Casimir inequalities for a spin-½ Heisenberg strip with one site, two triangles and two squares per cell

Each site n ∈ ℤ has a spin Sₙ of length ½ (ħ = 1), and

H = Σₙ [Sₙ·Sₙ₊₁ + Sₙ·Sₙ₊₂ + Sₙ·Sₙ₊₄].

Bound the ground-state energy per site, e, in exact rationals by adding angular momenta.

Bounds and percentage ranges are rounded outwards (lower ends down, upper ends up), but a fraction's decimal after ≈ is rounded to the nearest. The gap and percentages come from the printed bounds.

Averaged over n, let x = ⟨Sₙ·Sₙ₊₁⟩, y = ⟨Sₙ·Sₙ₊₂⟩ and z = ⟨Sₙ·Sₙ₊₄⟩, so that e = x + y + z. A block here is two groups of spins, with one coupling inside each and one between them. The pairs in a group of total length A add up to [A(A + 1) − Σs(s + 1)]/2, and groups of lengths A ≥ B have a scalar product in [−B(A + 1), AB]. A block's lowest level is a linear inequality on the means, and a linear program combines these.

Single bonds give x ≥ −3/4, y ≥ −3/4 and z ≥ −3/4, so e ≥ −3/4 − 3/4 − 3/4 = −9/4 = −2.25.

Blocks of three spins:
- (S₁ + S₂ + S₃)² ≥ 3/4 (spin ½ or more) puts its three pairs' sum at or above (3/4 − 3×3/4)/2, so 2x + y ≥ −3/4 (the last optimum had −9/4).
- (S₁ + S₃ + S₅)² ≥ 3/4 (spin ½ or more) puts its three pairs' sum at or above (3/4 − 3×3/4)/2, so 2y + z ≥ −3/4 (was −9/4).
- S₅·(S₁ + S₉) ≥ −½×(1 + 1), so z ≥ −1/2 (was −3/4).
Then e = (1/2)(2x + y) + (1/4)(2y + z) + (3/4)z ≥ −3/8 − 3/16 − 3/8 = −15/16 = −0.9375. An optimal point is x = −5/16, y = −1/8, z = −1/2.

Blocks of four spins:
- S₅·(S₁ + S₄ + S₉) ≥ −½×(3/2 + 1), so x + 2z ≥ −5/4 (was −21/16).
Then e = (1/3)(2x + y) + (1/3)(x + 2z) + (1/3)(2y + z) ≥ −1/4 − 5/12 − 1/4 = −11/12 ≈ −0.9167. An optimal point is x = −11/36, y = −5/36, z = −17/36.

Blocks of five spins:
- With S₃ + S₅ of length 0 or 1, 2 (S₃ + S₅)·(S₁ + S₄ + S₇) + 5 S₃·S₅ is at least 0 − 15/4 = −15/4 or −5 + 5/4 = −15/4, so 4x + 9y + 4z ≥ −15/4 (was −157/36).
- S₅·(S₁ + S₄ + S₆ + S₉) ≥ −½×(2 + 1), so x + z ≥ −3/4 (was −7/9).
Then e = (1/9)(4x + 9y + 4z) + (5/9)(x + z) ≥ −5/12 − 5/12 = −5/6 ≈ −0.8333. An optimal point is x = −1/3, y = −1/12, z = −5/12. Such blocks of six gain nothing in x, y and z alone.

Bring in the uncoupled p = ⟨Sₙ·Sₙ₊₃⟩, q = ⟨Sₙ·Sₙ₊₅⟩ and r = ⟨Sₙ·Sₙ₊₈⟩, which must cancel in the end:
- With S₁ + S₄ + S₆ + S₉ of length 0, 1 or 2, 4 S₅·(S₁ + S₄ + S₆ + S₉) + S₁·S₄ + S₁·S₆ + S₁·S₉ + S₄·S₆ + S₄·S₉ + S₆·S₉ is at least 0 − 3/2 = −3/2, −4 − 1/2 = −9/2 or −6 + 3/2 = −9/2, so 8x + y + 8z + 2p + 2q + r ≥ −9/2.
- With S₁ + S₃ of length 0 or 1, −2 S₆·(S₁ + S₃) + S₁·S₃ is at least 0 − 3/4 = −3/4 or −1 + 1/4 = −3/4, so y − 2p − 2q ≥ −3/4.
- S₁·S₉ ≤ ½×½, so r ≤ 1/4.
Then e = (3/32)(4x + 9y + 4z) + (5/64)(8x + y + 8z + 2p + 2q + r) + (5/64)(y − 2p − 2q) − (5/64)r ≥ −45/128 − 45/128 − 15/256 − 5/256 = −25/32 ≈ −0.7813. An optimal point is x = −9/32, y = −1/8, z = −3/8, p = 3/16, q = 1/8, r = 1/4.

Bring in the uncoupled t = ⟨Sₙ·Sₙ₊₆⟩, which must cancel in the end:
- With S₁ + S₃ + S₄ + S₆ + S₉ of length ½, 3/2 or 5/2, 5 S₅·(S₁ + S₃ + S₄ + S₆ + S₉) + S₁·S₃ + S₁·S₄ + S₁·S₆ + S₁·S₉ + S₃·S₄ + S₃·S₆ + S₃·S₉ + S₄·S₆ + S₄·S₉ + S₆·S₉ is at least −15/4 − 3/2 = −21/4, −25/4 + 0 = −25/4 or −35/4 + 5/2 = −25/4, so 11x + 7y + 10z + 3p + 2q + r + t ≥ −25/4.
- With S₁ + S₃ + S₄ + S₇ + S₉ of length ½, 3/2 or 5/2, 5 S₅·(S₁ + S₃ + S₄ + S₇ + S₉) + S₁·S₃ + S₁·S₄ + S₁·S₇ + S₁·S₉ + S₃·S₄ + S₃·S₇ + S₃·S₉ + S₄·S₇ + S₄·S₉ + S₇·S₉ is at least −15/4 − 3/2 = −21/4, −25/4 + 0 = −25/4 or −35/4 + 5/2 = −25/4, so 6x + 12y + 11z + 2p + q + r + 2t ≥ −25/4.
- With S₁ + S₂ + S₄ of length ½ or 3/2, −3 S₇·(S₁ + S₂ + S₄) + S₁·S₂ + S₁·S₄ + S₂·S₄ is at least −3/4 − 3/4 = −3/2 or −9/4 + 3/4 = −3/2, so x + y − 2p − 3q − 3t ≥ −3/2.
- With S₁ + S₃ of length 0 or 1, −2 S₉·(S₁ + S₃) + S₁·S₃ is at least 0 − 3/4 = −3/4 or −1 + 1/4 = −3/4, so y − 2r − 2t ≥ −3/4.
- With S₁ + S₇ of length 0 or 1, −2 S₄·(S₁ + S₇) + S₁·S₇ is at least 0 − 3/4 = −3/4 or −1 + 1/4 = −3/4, so −4p + t ≥ −3/4.
Then e = (7/423)(4x + 9y + 4z) + (125/1692)(11x + 7y + 10z + 3p + 2q + r + t) + (5/282)(6x + 12y + 11z + 2p + q + r + 2t) + (25/1692)(x + y − 2p − 3q − 3t) + (205/3384)(y − 2p − 2q) + (155/3384)(y − 2r − 2t) + (5/188)(−4p + t) ≥ −35/564 − 3125/6768 − 125/1128 − 25/1128 − 205/4512 − 155/4512 − 15/752 = −320/423 ≈ −0.7565. An optimal point is x = −845/3384, y = −245/1692, z = −1225/3384, p = 251/1128, q = 271/3384, r = 275/1692, t = 79/564.

All two-group blocks of up to six among nine consecutive spins, with 8 unknowns, stay at −320/423. The uncoupled p, q, r and t were picked with hindsight, by trying subsets of the means in this program's certificate.

From above, take products of blocks in which two groups at full length are coupled to their least total spin. The projection theorem gives the moments, and a bond between blocks has their product. Periods of 1, 2, 3, 4 and 6 sites were searched.
- Single spins, repeated every three sites: point S₁, S₃ up and S₂ down. Then x = (−2×1/4 + 1/4)/3 = −1/12, y = (1/4 − 2×1/4)/3 = −1/12 and z = (−2×1/4 + 1/4)/3 = −1/12, so e ≤ −1/4 = −0.25.
- Pairs, repeated every two sites: couple S₁ with S₂ to a singlet, so that ⟨S₁·S₂⟩ = −3/4. Then x = (−3/4 + 0)/2 = −3/8, y = 0 and z = 0, so e ≤ −3/8 = −0.375.
- Up to four spins, repeated every six sites: couple S₁ + S₆ (spin 1) with S₂ + S₅ (spin 1) to a singlet, so that, for example, ⟨S₁·S₂⟩ = −1/2; couple S₃ with S₄ to a singlet, so that ⟨S₃·S₄⟩ = −3/4. Then x = (−2×1/2 + 3×0 − 3/4)/6 = −7/24, y = 0 and z = (−2×1/2 + 4×0)/6 = −1/6, so e ≤ −11/24 ≈ −0.4583.

Numerically, weighted clusters of 13 spins certify e ≥ −0.678 (5 s), and a matrix-product state of bond dimension 32 certifies e ≤ −0.627 (1 s). The gap between the rational bounds −320/423 and −11/24 is 0.298, about 48% of |e| ≈ 0.627. By the numerical bounds, the rational lower bound's own error is 26 to 44% of that gap.

The matrix-product state has x = −0.239, y = −0.063, z = −0.325, p = 0.180, q = 0.084, r = 0.121 and t = 0.069 (uncertified). Its excess over −320/423, which includes its own error, is the sum of each inequality's slack times its multiplier:

inequality | slack | multiplier | product
4x + 9y + 4z ≥ −15/4 | 0.927 | 7/423 | 0.015
11x + 7y + 10z + 3p + 2q + r + t ≥ −25/4 | 0.828 | 125/1692 | 0.061
6x + 12y + 11z + 2p + q + r + 2t ≥ −25/4 | 1.188 | 5/282 | 0.021
x + y − 2p − 3q − 3t ≥ −3/2 | 0.379 | 25/1692 | 0.006
y − 2p − 2q ≥ −3/4 | 0.159 | 205/3384 | 0.010
y − 2r − 2t ≥ −3/4 | 0.307 | 155/3384 | 0.014
−4p + t ≥ −3/4 | 0.099 | 5/188 | 0.003

These products, from the rounded means, add up to 0.130.

With coupling J on the z bonds, e = x + y + Jz. Keep to coupled pairs. Other blocks then matter too:
- S₁·S₅ ≤ ½×½, so z ≤ 1/4.

J | optimal x, y, z | e ≥
0 to 2/7 | −1/7, −13/28, 1/4 | −17/28 + (1/4)J
2/7 to 1 | −1/3, −1/12, −5/12 | −5/12 − (5/12)J
1 to 4 | −1/4, −1/12, −1/2 | −1/3 − (1/2)J